Weighted clusters for the spin-1/2 XXZ model on a partly bond-decorated prismatic pentagonal lattice, J = (0.6, −0.5, −1), Δ = −0.5

Spins 1/2 sit on the infinite prismatic pentagonal lattice with an extra site on each bond of one kind. Its 2D cell has five sites (A, B1, B2, C1, C2), and C2(1,0) is C2 shifted by (1,0) cells. Each cell's seven bonds form three symmetry classes:
class 1, J₁ = 0.6: B1–C1, B1–C2, B2–C1, B2–C2(1,0) (making chains)
class 2, J₂ = −0.5: A–B1, A–B2(0,−1) (original bonds, making three-site paths)
class 3, J₃ = −1: A–A(1,0) (original bonds, making chains)
H = Σ J (SˣᵢSˣⱼ + SʸᵢSʸⱼ + Δ SᶻᵢSᶻⱼ) counts each bond once, with Δ = −0.5 and ħ = 1. Bound the ground-state energy per site, e.

Bounds are rounded outwards (lower ones down, upper ones up). Unless stated otherwise, gaps and percentages come from the printed numbers.

Let t₁, t₂, t₃ be the means of ⟨SˣSˣ + SʸSʸ⟩ over each class and z₁, z₂, z₃ those of ⟨SᶻSᶻ⟩ over each class. Then e = 0.48 t₁ − 0.2 t₂ − 0.2 t₃ − 0.24 z₁ + 0.1 z₂ + 0.1 z₃. One bond splits by its total Sᶻ, with levels −0.225, 0.375, −0.075 in class 1; −0.3125, 0.1875, 0.0625 in class 2; −0.625, 0.375, 0.125 in class 3. Term by term, e ≥ −(4/5) × 0.225 − (2/5) × 0.3125 − (1/5) × 0.625 = −0.4300.

Any state bounds e from above. These repeat a unit along the given cell vectors, perhaps with commuting or disjoint gates on top, so that interval arithmetic can evaluate them on the infinite lattice.
optimized unit | repeated by | e ≤
five unentangled spins | (1,0) (0,1) | −0.22 + 10⁻⁶
five spins with 7 commuting gates exp(−iθSᶻSᶻ), one a bond, in local axes | (1,0) (0,1) | −0.2440
one 15-site cluster | (3,0) (1,−1) | −0.2391
one 15-site cluster joined by two 4-site and one 3-site gate | (2,−1) (1,1) | −0.2465

For Anderson's cluster bound, spread one cell's total couplings, 2.4 for t₁, −1 for t₂, −1 for t₃, −1.2 for z₁, 0.5 for z₂ and 0.5 for z₃, over the matching terms in a cluster, to make an operator W. Averaged over its symmetry copies, ⟨W⟩ = 5e in the ground state, so e ≥ λ/5 for its lowest eigenvalue λ. The weights can be tuned, and other terms added with weights that cancel over equivalent places, since neither changes that average. These are six of 45 clusters tried with tuned weights, each the best trade-off of bound and simplicity in its size range, except V, picked as a weaker contrast:
I, A with three of its four neighbours and two further sites: A, B1, A(1,0), A(−1,0), C1, C2
II, B1 with its three neighbours and four further sites: B1, A, C1, C2, B2, B2(−1,0), A(1,0), A(−1,0)
III, B1 with its three neighbours and six further sites: B1, A, C1, C2, B2, B2(−1,0), A(1,0), A(−1,0), B1(1,0), B1(−1,0)
IV, B1 with its three neighbours and eight further sites: B1, A, C1, C2, B2, B2(−1,0), A(1,0), A(−1,0), B1(1,0), B1(−1,0), A(2,0), A(−2,0)
V, a class-3 bond with four of its six neighbours and six further sites: A, A(1,0), B1, B1(1,0), B2(0,−1), B2(1,−1), C1, C2(1,0), C1(1,−1), C2(1,−1), B2, B1(1,−1)
VI, a class-3 bond with its six neighbours and six further sites: A, A(1,0), A(−1,0), A(2,0), B1, B1(1,0), B2(0,−1), B2(1,−1), C1, C2(1,0), C1(1,−1), C2(1,−1), B2, B1(1,−1)

The table has certified lower bounds on e, with the number of free weights in brackets. The gap is from a row's best bound to the best trial state's energy, relative to that energy's magnitude, 0.2465.
cluster | sites | bonds by class | equal weights | tuned weights | added pair terms | added four-site terms | gap | seconds
I | 6 | 2+1+2 | −0.2740 | none free | none free | none free | 11% | <0.1
II | 8 | 4+1+2 | −0.2784 | −0.2691 (2) | −0.2665 (4) | none free | 8.1% | 0.3
III | 10 | 4+3+2 | −0.2850 | −0.2662 (4) | −0.2633 (14) | not run | 6.8% | 0.6
IV | 12 | 4+3+4 | −0.2778 | −0.2625 (6) | −0.2603 (24) | not run | 5.6% | 2
V | 12 | 8+4+1 | −0.2828 | −0.2825 (2) | none free | not run | 15% | 0.6
VI | 14 | 8+4+3 | −0.2635 | −0.2594 (4) | −0.2589 (6) | not run | 5.0% | 4
On VI, tuned weights close 24% of the gap from −0.2635 and added pair terms 2.9%. The 10 sites of III beat the 12 of V by 0.0192.

Number the sites of VI from 1 to 14. Each row's terms share its weight evenly.
for | terms | equal weight | mean in a ground state of that W | tuned weight
t₁ | 5–9, 6–10, 7–12, 8–11 | 1.2 | −0.323 | 1.46
t₁ | 9–13, 10–13, 11–14, 12–14 | 1.2 | −0.315 | 0.94
t₂ | 1–5, 1–7, 2–6, 2–8 | −1 | 0.258 | −1
t₃ | 1–2 | −1/3 | 0.219 | −0.88
t₃ | 1–3, 2–4 | −2/3 | 0.359 | −0.12
z₁ | 5–9, 6–10, 7–12, 8–11 | −0.6 | −0.085 | −0.93
z₁ | 9–13, 10–13, 11–14, 12–14 | −0.6 | −0.075 | −0.27
z₂ | 1–5, 1–7, 2–6, 2–8 | 0.5 | −0.057 | 0.5
z₃ | 1–2 | 1/6 | −0.048 | −0.3
z₃ | 1–3, 2–4 | 1/3 | −0.123 | 0.8
Equal weights let t₃ be 0.219 on 1–2 but 0.359 on the equivalent 1–3. Tuning gives these two terms the weights −0.88 and −0.060, and both means become 0.299 in a mixture of the tuned W's lowest states. For total Sᶻ = 0, 1, 2, 3, 4, W's lowest levels are −1.2969, −1.2887, −1.2550, −1.1857, −1.0728, and no other sector goes below the least of them. With these rounded weights, interval Cholesky factorization proves W ≥ −1.2970, so e ≥ −0.2594.

That optimum still tells apart operators that the lattice makes equivalent. Added terms equalize the sets (a) and (b) in turn.
set | added terms | mean just before its turn | weight
(a) | SˣSˣ + SʸSʸ on 1–6, 1–8, 2–5, 2–7 | 0.216 | −0.46
(a) | SˣSˣ + SʸSʸ on 3–5, 3–7, 4–6, 4–8 | 0.224 | 0.46
(b) | Sᶻ₁Sᶻ₆, Sᶻ₁Sᶻ₈, Sᶻ₂Sᶻ₅, Sᶻ₂Sᶻ₇ | 0.003 | −0.23
(b) | Sᶻ₃Sᶻ₅, Sᶻ₃Sᶻ₇, Sᶻ₄Sᶻ₆, Sᶻ₄Sᶻ₈ | 0.012 | 0.23
The ten earlier weights are now 1.37, 1.03, −1, −0.36, −0.64, −0.82, −0.38, 0.5, 0.43, 0.07. With this rounding, W ≥ −1.2941, so e ≥ −0.2589, a gain of 0.0005. With unrounded weights, the two steps bring 57% and 43% of the gain.

So −0.2589 ≤ e ≤ −0.2465, which is 0.0265 to 0.0389 below the unentangled state's −0.22. Quantum Monte Carlo on 900 sites at temperature 1/40 gives an uncertified −0.2478 ± 0.0001, 90% of the way from the lower bound to the upper.
uncertified mean | optimum of cluster VI | best trial state | difference × coefficient in e
t₁ | −0.3193 | −0.2880 | 0.0150
t₂ | 0.2599 | 0.2531 | 0.0014
t₃ | 0.2963 | 0.2869 | 0.0019
z₁ | −0.0796 | −0.0484 | −0.0075
z₂ | −0.0526 | −0.0431 | 0.0010
z₃ | −0.0819 | −0.0760 | 0.0006
The last column adds up to 0.0124, which is cluster VI's gap.

Retuning cluster IV, without added terms, at other values of Δ gives these bounds, beside some of its uncertified means:
Δ | e ≥ | z₁ | z₂ | z₃
−1.1 | −0.2863 | 0.19 | −0.19 | −0.16
−0.9 | −0.2680 | −0.02 | −0.11 | −0.09
−0.7 | −0.2639 | −0.05 | −0.10 | −0.08
−0.3 | −0.2628 | −0.07 | −0.07 | −0.07
−0.1 | −0.2647 | −0.08 | −0.06 | −0.07
0.3 | −0.2732 | −0.10 | −0.04 | −0.06
Used as a trial state at another Δ, the original ground state has energy e + (0.48 z₁ − 0.2 z₂ − 0.2 z₃)(Δ + 0.5), which can't be below that row's bound. Since e ≤ −0.2465, Δ = 0.3 gives 0.48 z₁ − 0.2 z₂ − 0.2 z₃ ≥ (−0.2732 + 0.2465)/0.8 ≥ −0.034 and Δ = −0.9 gives 0.48 z₁ − 0.2 z₂ − 0.2 z₃ ≤ (−0.2680 + 0.2465)/(−0.4) ≤ 0.054.